A Delsarte–Yudin test of orthogonal simplices with 4 and 7 vertices as a ground state of 1/r on S⁸

N = 11 classical particles lie on the unit sphere in ℝ⁹, and r is the chord between two. The energy E sums 1/r over all 55 pairs, and E₀ is its minimum. The candidate is the vertices of regular simplices of 4 and 7 points, centred at 0 in mutually orthogonal subspaces.

Bounds are rounded outwards (lower ones down, upper ones up). Unlike other decimals, differences from a bound (also as percentages) use its printed value.

The simplices contain 6 pairs with inner product −1/3 and 21 pairs with inner product −1/6, and the other 28 pairs are orthogonal.

With t = x·y = 1 − r²/2, a pair has f(t) = 1/(2 − 2t)^(1/2). The zonal polynomials of S⁸ are P₁ = t, P₂ = (9t² − 1)/8, P₃ = (11t³ − 3t)/8, P₄ = (143t⁴ − 66t² + 3)/80, P₅ = (39t⁵ − 26t³ + 3t)/16, … Decimals are calculated from unrounded values, and then rounded.
t | partners n (mean) | f | P₂ | P₃ | P₄ | P₅
−1/3 | 12/11 | 0.6123724 | 0 | 2/27 | −13/405 | −1/81
−1/6 | 42/11 | 0.6546537 | −3/32 | 97/1728 | 331/20736 | −997/41472
0 | 56/11 | 0.7071068 | −1/8 | 0 | 3/80 | 0
So E/N = ½ Σ n f = 3.383723. The candidate's structure factors S_k = 1 + Σ n P_k are S₁ = 0, S₂ = 1/176, S₃ = 373/288, S₄ = 7009/5760, S₅ = 68029/76032, so it's a 1-design. Any configuration's S_k are sums of squares, and for h = Σ c_k P_k,
2E/N = 11c₀ − h(1) + Σ n (f − h) + Σ_(k≥1) c_k S_k.
A bound needs h ≤ f and c₁, c₂, … ≥ 0.

Interpolating f at its own −1/3, −1/3, −1/6, −1/6, 0, 0 gives Newton coefficients 0.6123724, 0.2296397, 0.1442865, 0.1019053, 0.08709935, 0.07719969, and h = 0.7415243 + 0.420801 P₁ + 0.3029149 P₂ + 0.1951627 P₃ + 0.09191555 P₄ + 0.03167167 P₅. It proves E₀/N ≥ 3.1863, and misses the candidate by (c₂S₂ + c₃S₃ + c₄S₄ + c₅S₅)/2 ≈ 0.197.

In an ideal 2-design, the 10 partners would have Σt = −1, Σt² = 2/9. Radau quadrature puts them at −1 and the root of 81t + 7, with weights 0.15, 9.85. The divided differences of f at −1, −7/81, −7/81 are
order 0: 0.5, 0.6784005, 0.6784005
order 1: 0.1952763, 0.3122184
order 2: 0.1280043
Newton's products expand as
t + 1 = 1 + P₁
(t + 1)(t + 7/81) = 16/81 + (88/81) P₁ + (8/9) P₂
So h = 0.720561 + 0.3343426 P₁ + 0.1137816 P₂. The slack f − h = (t + 1)(t + 7/81)² f⁽³⁾(ξ)/6 is nonnegative, like every derivative of f. Hence E₀/N ≥ (11c₀ − h(1))/2 ≈ (11 × 0.720561 − 1.168685)/2, and
3.37874 ≤ E₀/N ≤ 3.38373.

These bounds differ by 0.00499, which is 1.4% of the 0.346 saved over random positions. Of the slack, 35.7% comes from t = −1/3, 18.5% from t = −1/6, 39.3% from t = 0 and 6.5% from S₂. The candidate is not a ground state: numerical descent reaches a verified E/N ≤ 3.383657, which is below the candidate's E/N by 6.6×10⁻⁵, or 1.3% of the gap. So 3.37874 ≤ E₀/N ≤ 3.383657.

Lower degrees give 3.370 (degree 1, contacts at −0.1).